Zero-point isotope shift between ⁸⁵Rb¹²⁷I and ⁸⁷Rb¹²⁷I

The ¹Σ⁺ state of ⁸⁵Rb¹²⁷I, not rotating, is modelled in cm⁻¹ on the whole line by

H = −0.331368 d²/dx² + V, V = 13320y² − 700y³ + 900y⁴ − 300y⁵, y = 1 − e⁻ˣ < 1.

Here x = 1(r − 3.261) for a bond length r in Å, and the reduced mass 50.8728 u gives the kinetic coefficient K = 0.331368. V was fitted to CCSD(T)/def2-TZVPP energies from 2.99 to 3.66 Å (rms error 0.4 cm⁻¹ about its unrounded minimum) and made to keep a single well outside that range; the rounded numbers define H.

For ⁸⁷Rb¹²⁷I (reduced mass 51.5831 u) V is the same and K = 0.326805. With E(K) the lowest eigenvalue, bound Δ = E(0.331368) − E(0.326805), and the rms spread of r in ⁸⁵Rb¹²⁷I. All claims are about this model, not about experiment.

Bounds, including derived ones and any figure marked "at least", are rounded outwards (lower ones down, upper ones up). Percentages of Δ come from the printed bounds, and ⟨V⟩ is the printed upper bound less the kinetic energy.

Sturm's theorem gives V ≥ 13158(y − 2×10⁻⁵)² − 0.001, a Morse curve, so at each K used below

E(K) ≥ 0.99998√(13158K) − K/4 − 0.001.

This is 65.946 for ⁸⁵Rb¹²⁷I and 65.491 for ⁸⁷Rb¹²⁷I. The state exp(−px − be⁻ˣ) has kinetic energy Kp/2. For ⁸⁵Rb¹²⁷I, p = 200.06 and b = 200.6 give 33.146741 and ⟨V⟩ ≈ 33.218920, so E ≤ 66.365661, with energy variance 0.04976. For ⁸⁷Rb¹²⁷I, p = 201.46 and b = 202 give 32.919068 and ⟨V⟩ ≈ 32.988562, so E ≤ 65.907630, with energy variance 0.04864. From V ≥ 13100y², the next levels are at least 196.9 and 195.5. Temple's inequality subtracts 0.04976/130.53 and 0.04864/129.59, leaving the lower bounds 66.365278 and 65.907253.

Subtracting gives 0.03 ≤ Δ ≤ 0.88 with the Morse bound. But H is linear in K, so E(K) is concave, and the slope Δ/0.004563 lies between those of chords reaching a distance h further out on either side, to fictitious masses. Errors in E are then multiplied by 0.004563/h, while curvature costs more as h grows. With h = 0.05, the Morse formula gives E(0.381368) ≥ 70.74 and E(0.276805) ≥ 60.279, so

(70.74 − 66.365661)/0.05 ≤ Δ/0.004563 ≤ (65.90763 − 60.279)/0.05, or 0.39 ≤ Δ ≤ 0.52.

The table repeats this with three grades of bound on E, each also calculated at the fictitious masses. The last multiplies the trial state by a sextic in y (4 ms per mass), which gives [66.3655391, 66.3655392] and [65.9075099, 65.9075100] for the two real ones.

Δ from | Morse | Temple | Temple, 7 functions
subtraction | [0.03, 0.88] | [0.45764, 0.45841] | [0.4580291, 0.4580293]
h = 0.2 | [0.39, 0.58] | [0.40, 0.57] | [0.40, 0.57]
h = 0.05 | [0.39, 0.52] | [0.440, 0.479] | [0.440, 0.479]
h = 0.01 | [0.25, 0.66] | [0.452, 0.464] | [0.453, 0.464]
h = 0.003 | [−0.2, 1.1] | [0.4548, 0.4613] | [0.4554, 0.4607]
h = 0.0007 | [−2.3, 3.2] | [0.4537, 0.4624] | [0.4562, 0.4599]

With the Morse bound, chords at h = 0.05 narrow the width from 186% of Δ to 28%. With Temple's, subtraction (0.17% of Δ) beats the best chords (1.4%, at h = 0.003). With 7 functions, subtraction (4.4×10⁻⁵% of Δ) beats the best chords (0.81%, at h = 0.0007). The table's best ends give 0.4580291 ≤ Δ ≤ 0.4580293 cm⁻¹. The harmonic rule √13320·(√0.331368 − √0.326805) = 0.459008 is too high by at least 0.00097; less the Morse term 0.004563/4 it is 0.457867, too low by at least 0.00016.

The slope dE/dK is ⟨−d²/dx²⟩. Chords to K = 0.331368 ± 0.0003, with 11 functions, put it between 100.008 and 100.055, so Heisenberg's inequality gives Var x ≥ 1/(4·100.055). In the other direction, the sum rule Σₙ(Eₙ − E₀)|x₀ₙ|² = 0.331368 gives Var x ≤ 0.331368/(E₁ − E₀). From V ≥ 13160(y − 0.0001)² − 1, E₂ ≥ 327, and Lehmann's method with 10 functions proves E₁ − E₀ ≥ 132.221. Dividing by the scale 1 Å⁻¹, the rms spread of r in ⁸⁵Rb¹²⁷I lies in [4.9986, 5.0062] pm. A grid solution has 5.0027 pm, with 0.28% of the sum rule beyond n = 1 (both uncertified). The harmonic value 4.99386 pm is too low by at least 0.0047 pm.

Gaps and ratios use the printed bounds unless stated. Intermediate decimals and uncertified values are each rounded from full precision.